A one-dimensional mixture of two Bose gases and one Fermi gas with contact repulsion

Spinless particles fill an infinite line, with ħ = 1, total density 1 and pair potentials λc δ(x − x′). We bound the ground-state energy per particle, E, at λ = 0.02, 0.2, 1 and 5.

Species | Density | Mass | c with A | c with B | c with C
A (boson) | 0.2 | 1 | 4 | 1 | 1
B (boson) | 0.7 | 1 | 1 | 8 | 5
C (fermion) | 0.1 | 1 | 1 | 5 | –

Bounds on E and e(γ) are rounded outwards (lower ones down, upper ones up). Gaps come from the printed numbers.

A Lieb–Liniger gas of density n, inverse mass μ and coupling g has the energy density μn³e(γ)/2, with γ = g/(μn). Here e rises from γ at weak coupling to π²/3, and is enclosed from its integral equation, at the unrounded γ. The lowest state of any symmetry is bosonic, so this is a lower bound for any set of species that share μ and g. Split H into such pieces, where the μ's of those that hold a species add to at most its 1/mass, and the g's of those that hold a pair to at most its λc. The pieces' energies add to a lower bound. Like fermions never meet, so their coupling counts as ∞.

λ | Piece | n | μ | g | γ | e(γ) ≥ | Energy
0.02 | ABC | 1 | 0.14 | 0.02 | 0.143 | 0.12126 | 0.008488
0.02 | BC | 0.8 | 0.45 | 0.08 | 0.222 | 0.18094 | 0.020844
0.02 | A | 0.2 | 0.86 | 0.06 | 0.349 | 0.26922 | 0.000926
0.02 | B | 0.7 | 0.41 | 0.06 | 0.209 | 0.17131 | 0.012046
0.02 | C | 0.1 | 0.41 | ∞ | ∞ | 3.2898 | 0.000674
So E ≥ 0.04297.
0.2 | ABC | 1 | 0.17 | 0.2 | 1.18 | 0.72262 | 0.06142
0.2 | BC | 0.8 | 0.51 | 0.8 | 1.96 | 1.0366 | 0.13534
0.2 | A | 0.2 | 0.83 | 0.6 | 3.61 | 1.5014 | 0.00498
0.2 | B | 0.7 | 0.32 | 0.6 | 2.68 | 1.2640 | 0.06937
0.2 | C | 0.1 | 0.32 | ∞ | ∞ | 3.2898 | 0.00053
So E ≥ 0.2716.
1 | ABC | 1 | 0.23 | 1 | 4.35 | 1.653 | 0.1901
1 | BC | 0.8 | 0.55 | 4 | 9.09 | 2.242 | 0.3157
1 | A | 0.2 | 0.77 | 3 | 19.5 | 2.711 | 0.0083
1 | B | 0.7 | 0.22 | 3 | 19.5 | 2.711 | 0.1023
1 | C | 0.1 | 0.22 | ∞ | ∞ | 3.289 | 0.0004
So E ≥ 0.616.
5 | ABC | 1 | 0.55 | 5 | 9.09 | 2.242 | 0.617
5 | BC | 0.8 | 0.45 | 20 | 55.6 | 3.065 | 0.353
5 | A | 0.2 | 0.45 | 15 | 167 | 3.212 | 0.006
So E ≥ 0.97. Unused coupling: BB 15.

From above, a group of species shares one Lieb–Liniger wavefunction, with μ averaged over its particles and g over its pairs. Groups that overlap are independent, and add the mean field λc n n′ for each two of their species. Separate domains divide the line; n is then the density inside one, and its energy is weighted by its share.

λ | Group | Domain (share) | n | μ | g | γ | e(γ) ≤ | Energy
0.02 | A | 1 (1) | 0.2 | 1 | 0.08 | 0.400 | 0.3030 | 0.001212
0.02 | B | 1 (1) | 0.7 | 1 | 0.16 | 0.229 | 0.1856 | 0.031830
0.02 | C | 1 (1) | 0.1 | 1 | ∞ | ∞ | 3.290 | 0.001645
Mean field adds 0.010200, so E ≤ 0.04489.
0.2 | A | 1 (1) | 0.2 | 1 | 0.8 | 4.00 | 1.5845 | 0.00634
0.2 | B | 1 (1) | 0.7 | 1 | 1.6 | 2.29 | 1.1456 | 0.19647
0.2 | C | 1 (1) | 0.1 | 1 | ∞ | ∞ | 3.2899 | 0.00164
Mean field adds 0.10200, so E ≤ 0.3065.
1 | A | 1 (0.86) | 10/43 | 1 | 4 | 17.2 | 2.648 | 0.0143
1 | B | 1 (0.86) | 35/43 | 1 | 8 | 9.83 | 2.299 | 0.5331
1 | C | 2 (0.14) | 5/7 | 1 | ∞ | ∞ | 3.290 | 0.0839
Mean field adds 0.1628, so E ≤ 0.795.
5 | AB | 1 (0.89) | 90/89 | 1 | 2180/81 | 26.6 | 2.849 | 1.311
5 | C | 2 (0.11) | 10/11 | 1 | ∞ | ∞ | 3.290 | 0.136
So E ≤ 1.45.

Method | λ = 0.02 | λ = 0.2 | λ = 1 | λ = 5
E ≥, pieces of one species (0.02 s per λ) | 0.03468 | 0.2044 | 0.424 | 0.54
E ≥, pieces of up to two species (0.05 s) | 0.04282 | 0.2700 | 0.600 | 0.85
E ≥, pieces of up to three species (0.07 s) | 0.04297 | 0.2716 | 0.616 | 0.97
E ≤, all independent | 0.04489 | 0.3065 | 0.935 | 3.10
E ≤, one group | 1.64494 | 1.6450 | 1.645 | 1.65
E ≤, all apart | 0.08808 | 0.4606 | 1.050 | 1.48
E ≤, best grouping | 0.04489 | 0.3065 | 0.795 | 1.45
best gap/upper bound | 4.3% | 11% | 23% | 33%